CO₃²⁹⁺ as an irregular planar cluster: a lower bound from the local energy, built term by term

An electron moves around these fixed nuclei, with positions (x, y, z) in bohr:
  1: charge 6 at (−0.13, 0.07, 0)
  2: charge 8 at (−0.07, −0.08, 0)
  3: charge 8 at (0, 0.02, 0)
  4: charge 8 at (0.12, 0.02, 0)
E is the ground-state energy. In atomic units, without the constant repulsion between the nuclei, H = −∇²/2 + V, where V is the sum over the nuclei of −(charge)/(distance from the nucleus). Write Δ for ∇².
A variational calculation with many Gaussians gives E ≈ −187.3 (computed). The task is to prove a lower bound without a basis set.

Terms that are alike share a coefficient, and are written as sums:
  Σ is over all the nuclei
  Σ_A is over nucleus 1
  Σ_B is over nucleus 2
  Σ_C is over nucleus 3
  Σ_D is over nucleus 4
  Σ_K is over the pair (2, 3), 0.12 apart
  Σ_L is over the pair (3, 4), 0.12 apart
  Σ_M is over the pair (1, 2), 0.16 apart
Inside a sum, a is the electron's distance from the first nucleus and b from the second. So |∇a| = 1 and Δa = 2/a, and c = ∇a·∇b is the cosine of the angle between the directions to the two nuclei. Also r² = x² + y² + z².

The local energy of φ = exp(−S) is
  W = Hφ/φ = V + ΔS/2 − |∇S|²/2.
For any state ψ, integration by parts gives ⟨ψ|H − W|ψ⟩ = ∫|∇ψ − ψ∇φ/φ|²/2 ≥ 0, so E ≥ inf W (Barta's inequality). Here S must be finite inside the region. It may have cusps, but no kink across a surface, which would add a delta function to W. W is concave in the coefficients of S, so optimizing them is a convex problem with one constraint for each configuration, and only a few constraints are active. Adding a multiple of f to S changes W at the rate Δf/2 − ∇S·∇f. It can raise the best bound by at most its coefficient times the sum of these rates, weighted by the active constraints' Lagrange multipliers. Limits are for ε → 0⁺. Where W diverges, the constraint is that its leading coefficient is not negative, and the rates are those of that coefficient. The rates use the printed coefficients. Multipliers and optimized values are only computed. The multipliers add up to 1, apart from those where W diverges, and negligible ones are left out. “Proved” means that W ≥ the bound was verified for all configurations by interval arithmetic on boxes, with 1/r as a coordinate far away, and with each pole bounded through its coefficient. Proved bounds are rounded down, and the gaps and their percentages come from the bounds and E as printed.

Start with S = α Σ_A(a) + β Σ_B(a) + γ Σ_C(a) + δ Σ_D(a), a product of orbitals on all the nuclei. W's poles at the nuclei must not be negative, so α ≥ 6, β ≥ 8, γ ≥ 8 and δ ≥ 8. But far away all the ∇a are parallel, so |∇S|² tends to at least 900, and the best bound is only −450. S needs each cusp only near its own nucleus.

Each new term comes from a scan of simple ones, with additive constants sized from the variational calculation. Every candidate in turn is added, with all the coefficients roughly optimized, and one is picked by how close its bound comes to the computed E, with a penalty for a long formula. The other candidates shown are sampled afterwards, favouring those that gain, but leaving out any that beat it or nearly tie. Pairs of the candidates shown are tried too, though some may be skipped. A pair is kept only if it looks clearly better than those tried that include the term picked and have no tiny coefficient. The search also tries dropping a term that it added earlier. These tries are reported only when they are adopted.

Round 1. About 400 candidates are tried for a term ηf, including these:
  f = ln(0.5 Σ_A(exp(−10a)) + Σ_B(exp(−10a)) + Σ_C(exp(−10a)) + Σ_D(exp(−10a))).
  f = Σ_K(ln(a² + b²)), Δf = Σ_K(12/(a² + b²) − 4a²/(a² + b²)² − 4b²/(a² + b²)² − 8abc/(a² + b²)²).
  f = Σ_C(√(0.03 + a²)), Δf = Σ_C(3/√(0.03 + a²) − a²/((0.03 + a²)√(0.03 + a²))).
  f = Σ_D(1/(0.003 + a²)), Δf = Σ_D(8a²/(0.003 + a²)³ − 6/(0.003 + a²)²).
  f = Σ_C(ln(0.3 + a)), Δf = Σ_C(2/(a(0.3 + a)) − 1/(0.3 + a)²).
  f = ln(Σ(exp(−8a))), for which, with m for the sum, ∇m = Σ((−8 exp(−8a))∇a), Δm = Σ((64 − 16/a) exp(−8a)) and Δf = Δm/m − |∇m|²/m².
With all the coefficients optimized again:
  f | best η | bound
  ln(0.5 Σ_A(exp(−10a)) + Σ_B(exp(−10a)) + Σ_C(exp(−10a)) + Σ_D(exp(−10a))) | −1.0 | −193
  Σ_K(ln(a² + b²)) | no gain (meaning under about 1% of what is left to gain)
  Σ_C(√(0.03 + a²)) | −20 | −234
  Σ_D(1/(0.003 + a²)) | no gain
  Σ_C(ln(0.3 + a)) | 12 | −235
  ln(Σ(exp(−8a))) | −1.7 | −198
Keep ln(0.5 Σ_A(exp(−10a)) + Σ_B(exp(−10a)) + Σ_C(exp(−10a)) + Σ_D(exp(−10a))), so that S = α Σ_A(a) + β Σ_B(a) + γ Σ_C(a) + δ Σ_D(a) + η ln(0.5 Σ_A(exp(−10a)) + Σ_B(exp(−10a)) + Σ_C(exp(−10a)) + Σ_D(exp(−10a))).
With η = −1, δ = 1.4, γ = 2.5, β = 1.7 and α = 1.3, E ≥ −193.8 is proved, which leaves a gap of 6.5 to the computed E.
At the optimum, the active constraints are:
  (1) (0.004, 0.03, 0.067), 0.068 from nucleus 3: multiplier 0.79
  (2) (−0.089, −0.114, 0), 0.039 from nucleus 2: multiplier 0.17
  (3) (0.15, 0.02, 0), 0.030 from nucleus 4: multiplier 0.02
  (4) (−0.16, 0.08, 0), 0.032 from nucleus 1: multiplier 0.02

Round 2. About 340 candidates are tried for a term ζf, including these:
  f = 1/Σ(a), for which, with m for the sum, ∇m = Σ((1)∇a), Δm = Σ(2/a) and Δf = 2|∇m|²/m³ − Δm/m².
  f = Σ_L((a − b)²/(a + b)²), Δf = Σ_L(4(a − b)/(a(a + b)²) − 4(a − b)/(b(a + b)²) + 4(1 − c)/(a + b)² − 4(a − b)²/(a(a + b)³) − 4(a − b)²/(b(a + b)³) + 12(1 + c)(a − b)²/(a + b)⁴).
  f = Σ_M((a − b)³), Δf = Σ_M(−6a²/b + 30a + 6b²/a − 30b − 12ac + 12bc).
  f = x²/(0.01 + r²), Δf = 2/(0.01 + r²) − 14x²/(0.01 + r²)² + 8r²x²/(0.01 + r²)³.
  f = Σ_C(1/(0.003 + a²)), Δf = Σ_C(8a²/(0.003 + a²)³ − 6/(0.003 + a²)²).
  f = x²/(3/1000 + r²), Δf = 2/(3/1000 + r²) − 14x²/(3/1000 + r²)² + 8r²x²/(3/1000 + r²)³.
With all the coefficients optimized again:
  f | rates at (1), (2), (3), (4) | weighted sum | best ζ | bound
  1/Σ(a) | 30, 93, 78, 79 | 43 | 0.062 | −191.3
  Σ_L((a − b)²/(a + b)²) | 43, 8.3, −66, 7.8 | 34 | 0.0099 | −193.2
  Σ_M((a − b)³) | 0.023, −0.86, 0.038, 1.4 | −0.099 | no gain
  x²/(0.01 + r²) | 64, −10, −100, −59 | 46 | 0.034 | −192.4
  Σ_C(1/(0.003 + a²)) | 18000, 6900, 8500, 5900 | 16000 | 0.00013 | −192.3
  x²/(3/1000 + r²) | 120, −1.5, −100, −52 | 92 | 0.014 | −192.4
Keep 1/Σ(a), so that S = α Σ_A(a) + β Σ_B(a) + γ Σ_C(a) + δ Σ_D(a) + η ln(0.5 Σ_A(exp(−10a)) + Σ_B(exp(−10a)) + Σ_C(exp(−10a)) + Σ_D(exp(−10a))) + ζ/Σ(a).
With ζ = 0.06, η = −1.03, δ = 1.4, γ = 2.88, β = 1.7 and α = 1.34, E ≥ −191.5 is proved, which leaves a gap of 4.2.
At the optimum, the active constraints are:
  (1) (0.005, −0.005, 0.061), 0.066 from nucleus 3: multiplier 0.49
  (2) (0.175, 0.024, 0), 0.055 from nucleus 4: multiplier 0.2
  (3) (−0.063, 0.012, 0), 0.064 from nucleus 3: multiplier 0.17
  (4) (−0.1, −0.13, 0), 0.058 from nucleus 2: multiplier 0.07
  (5) (−0.18, 0.08, 0), 0.051 from nucleus 1: multiplier 0.07

Round 3. About 330 candidates are tried for a term κf, including these:
  f = Σ_K(1/(0.01 + ab)), Δf = Σ_K(−2a/(b(0.01 + ab)²) − 2b/(a(0.01 + ab)²) − 2c/(0.01 + ab)² + 2a²/(0.01 + ab)³ + 2b²/(0.01 + ab)³ + 4abc/(0.01 + ab)³).
  f = xy/(0.01 + r²)², Δf = 24r²xy/(0.01 + r²)⁴ − 28xy/(0.01 + r²)³.
  f = √(0.01 + r²), Δf = 3/√(0.01 + r²) − r²/((0.01 + r²)√(0.01 + r²)).
  f = Σ_K(1/(0.003 + ab)), Δf = Σ_K(−2a/(b(0.003 + ab)²) − 2b/(a(0.003 + ab)²) − 2c/(0.003 + ab)² + 2a²/(0.003 + ab)³ + 2b²/(0.003 + ab)³ + 4abc/(0.003 + ab)³).
With all the coefficients optimized again:
  f | rates at (1), (2), (3), (4), (5) | weighted sum | best κ | bound
  Σ_K(1/(0.01 + ab)) | 1000, 2400, −2500, 5400, 2700 | 1100 | 0.00049 | −191.0
  xy/(0.01 + r²)² | 160, 38, 3300, −420, −54 | 610 | 0.00025 | −191.2
  √(0.01 + r²) | 5.8, −9.3, 7.7, −8.1, −9.6 | 1.1 | 1.3 | −190.2
  Σ_K(1/(0.003 + ab)) | 9400, 3300, −1400, 20000, 4000 | 6700 | 0.000027 | −191.1
Keep √(0.01 + r²), so that S = α Σ_A(a) + β Σ_B(a) + γ Σ_C(a) + δ Σ_D(a) + η ln(0.5 Σ_A(exp(−10a)) + Σ_B(exp(−10a)) + Σ_C(exp(−10a)) + Σ_D(exp(−10a))) + ζ/Σ(a) + κ√(0.01 + r²).
With κ = 1.3, ζ = 0.05, η = −1.096, δ = 0.85, γ = 2.17, β = 1.2 and α = 1.16, E ≥ −190.3 is proved, which leaves a gap of 3.0.

So far, S = 1.16 Σ_A(a) + 1.2 Σ_B(a) + 2.17 Σ_C(a) + 0.85 Σ_D(a) − 1.096 ln(0.5 Σ_A(exp(−10a)) + Σ_B(exp(−10a)) + Σ_C(exp(−10a)) + Σ_D(exp(−10a))) + 0.05/Σ(a) + 1.3√(0.01 + r²)
gives E ≥ −190.3. The gap is 1.6% of the binding energy, −E.

The search went further. Those steps are left out, as each gained little or was not proved, but they did lead to a better bound. The best one proved is E ≥ −190, which leaves a gap of 2.7, and comes from
  S = 1.15 Σ_A(a) + 1.25 Σ_B(a) + 2.12 Σ_C(a) + 0.74 Σ_D(a) − 1.104 ln(0.5 Σ_A(exp(−10a)) + Σ_B(exp(−10a)) + Σ_C(exp(−10a)) + Σ_D(exp(−10a))) + 0.05/Σ(a) + 1.5√(0.01 + r²) − 0.4 Σ_M(ab/(0.03 + a + b)).